Bounds from concavity in the Hubbard model on a chain with four-rings and four sites per cell at n = 1

Spin-½ electrons move on an infinite one-dimensional lattice with sites A, B, C and D in each cell. Each cell's bonds, with the far end's cell offset in brackets, are of three types:
  α: A–B, A–D
  β: B–C, C–D
  γ: A–A(1)
Coordination numbers are 4 for A, and 2 for B, C and D.

  H = −Σ_bonds t T_ij + Σ_sites (U/2) q_i²,

with T_ij = Σ_σ (c†_iσ c_jσ + h.c.) and q_i = n_i − 1. Here t = 1 and U = 4. There is n = 1 electron per site, and e is the ground-state energy per site. What do energy bounds at other values of U prove about w = ⟨∂H/∂U⟩ per site, in any ground state at U = 4?

Bounds on e and w are rounded outwards (lower ones down, upper ones up). Gaps come from the printed numbers.

Here w = 0.125⟨q_i² on A⟩ + 0.25⟨q_i² on B and D⟩ + 0.125⟨q_i² on C⟩, averaged over equivalent terms. The ground state at U = 4 is a trial state at any other U, so e(U) ≤ e(4) + (U − 4)w. A lower bound at a larger U therefore limits w from below, and one at a smaller U from above.

Lower bounds come from Anderson's argument. In a symmetry-averaged state equivalent terms have equal means, so one cell of H has the same mean as any cluster operator h with the same total coefficient for each type of term. That mean is at least the lowest level of h over all particle numbers. The equivalent sites are B ~ D. The coefficients are optimized on the sites A0 B0 C0 A1, and then on A0 B0 C0 D0 A1 B1 C1 D1, in 2 s a point. Sites are named by position, so B1 is site B of cell 1. Upper bounds are from matrix-product states of bond dimension up to 56. The gap between the two is given relative to the energy that the upper bound gains over uncorrelated sites, filled at random so as to minimize just the on-site terms. These have energy 0.

At U = 4, with sites numbered from 1 as listed, the coefficients on four sites round to
  h = −2 T_12 − 2 T_23 − T_14 + 2.35 q_1² − 0.35 q_4² + 4 q_2² + 2 q_3².
With 0, 1, 2, … electrons the lowest levels are about 8.00, 1.91, −2.14, −3.69, −4.117, −3.69, −2.14, 1.91, 8.00. The proved minimum gives e ≥ −4.1172/4 ≥ −1.030.

At U = 8, the coefficients on four sites round to
  h = −2 T_12 − 2 T_23 − T_14 + 4.55 q_1² − 0.55 q_4² + 8 q_2² + 4 q_3².
The levels are about 16.00, 6.46, 0.78, −2.549, −2.550, −2.549, 0.78, 6.46, 16.00. The proved minimum gives e ≥ −2.5496/4 ≥ −0.638.

The table's other lower bounds, including all those on 8 sites, come from separate certificates that are not shown. Unless stated otherwise, what follows uses the better lower bound in each row.
U | lower bound, 4 sites | lower bound, 8 sites | upper bound | gap
0 | −1.803 | −1.355 | – | –
1 | −1.568 | −1.152 | – | –
2 | −1.361 | −0.982 | −0.842 | 17%
3 | −1.182 | −0.844 | – | –
4 | −1.030 | −0.733 | −0.606 | 21%
6 | −0.796 | −0.572 | – | –
8 | −0.638 | −0.463 | −0.372 | 24%
12 | −0.450 | −0.330 | – | –
16 | −0.345 | −0.255 | – | –

The chords from U = 4 are:
  to 0: w ≤ (−0.606 + 1.355)/4 ≤ 0.188
  to 1: w ≤ (−0.606 + 1.152)/3 ≤ 0.182
  to 2: w ≤ (−0.606 + 0.982)/2 ≤ 0.188
  to 3: w ≤ (−0.606 + 0.844) ≤ 0.238
  to 6: w ≥ (−0.572 + 0.606)/2 ≥ 0.017
  to 8: w ≥ (−0.463 + 0.606)/4 ≥ 0.035
  to 12: w ≥ (−0.330 + 0.606)/8 ≥ 0.034
  to 16: w ≥ (−0.255 + 0.606)/12 ≥ 0.029
So 0.035 ≤ w ≤ 0.182, from U = 8 and 1. The trial state has 0.089 (uncertified). With four sites the range is 0.021 to 0.300. The short chord to 6 is not the best, and over so small a step the gap 0.127 amounts to 0.064 in w.

At U = 2 the best chords go to 6 and 0: w ≥ (−0.572 + 0.842)/4 ≥ 0.067 and w ≤ (−0.842 + 1.355)/2 ≤ 0.257, against 0.150 in the trial state.
At U = 8 the best chords go to 16 and 4: w ≥ (−0.255 + 0.372)/8 ≥ 0.014 and w ≤ (−0.372 + 0.733)/4 ≤ 0.091, against 0.038 in the trial state.
These two ranges overlap, so they do not prove that w changes at all. Concavity also fills in the table: e(5) is at least the average of −0.733 and −0.572, so at least −0.653, and at most −0.606 + 1 × (0.182) ≤ −0.424.